Three lower bounds compared for a hindered plane rotor

(a) A plane rotor has H = −d²/dθ² + V with V = −(1/2) cos 2θ − (1/20) cos 3θ, on 2π-periodic functions and in units of its rotational constant. E₀ is its lowest energy. Bound E₀ by a solvable potential, by a factorization and by Temple's inequality.
(b) As in (a), with V = −(1/2) cos 2θ − (1/10) cos 3θ.

Bounds are rounded outwards (lower ones down, upper ones up), and energy variances are rounded up. Gaps, percentages and ratios of misses come from the rounded numbers as printed.

(a) The ground state has no node, so work among states even in θ. With c = cos θ ∈ [−1, 1], V = −c³/5 − c² + 3c/20 + 1/2.

Without V, level n is n². Since
  V + 11/20 = −c³/5 − c² + 3c/20 + 21/20 = (1 − c)[(c + 1)(c/5 + 1) + 1/20] ≥ 0
min–max gives E₀ ≥ −11/20.

For real W(θ), integrating ‖ψ′ + Wψ‖² by parts gives H = A†A + U, with A = d/dθ + W and U = V + W′ − W². As A†A ≥ 0, E₀ ≥ inf U, and a number lies under U if the difference can be written with no negative term. With W = ac sin θ, U = a²c⁴ − c³/5 + (−a² + 2a − 1)c² + 3c/20 + 1/2 − a, and inf U is largest near a = 0.461. For W = (9c/20) sin θ,
  W′ = 9c²/10 − 9/20 and W² = 81c²/400 − 81c⁴/400
  U = 81c⁴/400 − c³/5 − 121c²/400 + 3c/20 + 1/20
  U + 1/10 = (1 − c)[(c + 2/3)²(189/800 − 81c/400) + (1/32)(c + 6/5)²] ≥ 0
so E₀ ≥ −1/10 = −0.1.

Let E₁ be the next level in this sector. Without V, level n is n². Since
  V + 11/20 = −c³/5 − c² + 3c/20 + 21/20 = (1 − c)[(c + 1)(c/5 + 1) + 1/20] ≥ 0
min–max gives E₁ ≥ 1 − 11/20 = 9/20 > 7/16. If E₁ ≥ ρ, then (H − E₀)(H − ρ) ≥ 0, so a state of mean energy η < ρ and variance σ² gives Temple's bounds η − σ²/(ρ − η) ≤ E₀ ≤ η.

For ψ = 1 + 3c²/10, Hψ = −3c⁵/50 − 3c⁴/10 − 31c³/200 + 7c²/20 + 3c/20 − 1/10. Averaging over the normalized measure, ⟨cⁿ⁺²⟩/⟨cⁿ⟩ = (n + 1)/(n + 2) and odd moments vanish, so ⟨c²⟩ = 1/2, ⟨c⁴⟩ = 3/8, ⟨c⁶⟩ = 5/16, ⟨c⁸⟩ = 35/128 and ⟨c¹⁰⟩ = 63/256. Then
  ‖ψ‖² = ⟨9c⁴/100 + 3c²/5 + 1⟩ = 27/800 + 3/10 + 1 = 1067/800
  (ψ, Hψ) = ⟨−9c⁷/500 − 9c⁶/100 − 213c⁵/2000 − 39c⁴/200 − 11c³/100 + 8c²/25 + 3c/20 − 1/10⟩ = −9/320 − 117/1600 + 4/25 − 1/10 = −33/800
  ‖Hψ‖² = ⟨9c¹⁰/2500 + 9c⁹/250 + 543c⁸/5000 + 51c⁷/1000 − 8159c⁶/40000 − 373c⁵/2000 + 17c⁴/125 + 17c³/125 − 19c²/400 − 3c/100 + 1/100⟩ = 567/640000 + 3801/128000 − 8159/128000 + 51/1000 − 19/800 + 1/100 = 2617/640000
so η = (−33/800)/(1067/800) = −3/97 and σ² = (2617/640000)/(1067/800) − (3/97)² < 0.00211. Thus E₀ ≥ −3/97 − 0.00211/(7/16 + 3/97) > −0.03544.

So −0.03544 ≤ E₀ ≤ −0.03092, a gap of 0.87% of the zero-point energy (0.519). Numerically (uncertified) E₀ ≈ −0.031190. On the same scale the lower bounds −0.55000, −0.10000 and −0.03544 miss it by 100%, 13% and 0.82%, and the upper by 0.052%. Here Temple's inequality comes 0.06881/0.00425 ≈ 16 times closer than the factorization.

(b) With c = cos θ ∈ [−1, 1], V = −2c³/5 − c² + 3c/10 + 1/2.

Without V, level n is n². Since
  V + 3/5 = −2c³/5 − c² + 3c/10 + 11/10 = (1 − c)[(c + 1)(2c/5 + 1) + 1/10] ≥ 0
min–max gives E₀ ≥ −3/5.

With W = ac sin θ, U = a²c⁴ − 2c³/5 + (−a² + 2a − 1)c² + 3c/10 + 1/2 − a, and inf U is largest near a = 0.466. For W = (c/2) sin θ,
  W′ = c² − 1/2 and W² = c²/4 − c⁴/4
  U = c⁴/4 − 2c³/5 − c²/4 + 3c/10
  U + 1/6 = c⁴/4 − 2c³/5 − c²/4 + 3c/10 + 1/6 = (c + 3/5)²[(1 − c)(9/20 − c/4) + 37/2900] + (27/725)(c − 2/45)² ≥ 0
so E₀ ≥ −1/6 > −0.1667.

Without V, level n is n². Since
  V + 3/5 = −2c³/5 − c² + 3c/10 + 11/10 = (1 − c)[(c + 1)(2c/5 + 1) + 1/10] ≥ 0
min–max gives E₁ ≥ 1 − 3/5 = 2/5.

For ψ = 1 + c²/3, Hψ = −2c⁵/15 − c⁴/3 − 3c³/10 + c²/2 + 3c/10 − 1/6. Averaging over the normalized measure, ⟨cⁿ⁺²⟩/⟨cⁿ⟩ = (n + 1)/(n + 2) and odd moments vanish, so ⟨c²⟩ = 1/2, ⟨c⁴⟩ = 3/8, ⟨c⁶⟩ = 5/16, ⟨c⁸⟩ = 35/128 and ⟨c¹⁰⟩ = 63/256. Then
  ‖ψ‖² = ⟨c⁴/9 + 2c²/3 + 1⟩ = 1/24 + 1/3 + 1 = 11/8
  (ψ, Hψ) = ⟨−2c⁷/45 − c⁶/9 − 7c⁵/30 − c⁴/6 − c³/5 + 4c²/9 + 3c/10 − 1/6⟩ = −5/144 − 1/16 + 2/9 − 1/6 = −1/24
  ‖Hψ‖² = ⟨4c¹⁰/225 + 4c⁹/45 + 43c⁸/225 + c⁷/15 − 97c⁶/300 − 41c⁵/90 + 163c⁴/900 + 2c³/5 − 23c²/300 − c/10 + 1/36⟩ = 7/1600 + 301/5760 − 97/960 + 163/2400 − 23/600 + 1/36 = 373/28800
so η = (−1/24)/(11/8) = −1/33 and σ² = (373/28800)/(11/8) − (1/33)² < 0.00851. Thus E₀ ≥ −1/33 − 0.00851/(2/5 + 1/33) > −0.0501.

So −0.0501 ≤ E₀ ≤ −0.0303, a gap of 3.5% of the zero-point energy (0.568). Numerically (uncertified) E₀ ≈ −0.03164. On the same scale the lower bounds −0.6000, −0.1667 and −0.0501 miss it by 100%, 24% and 3.3%, and the upper by 0.24%. Here Temple's inequality comes 0.13506/0.01846 ≈ 7.3 times closer than the factorization.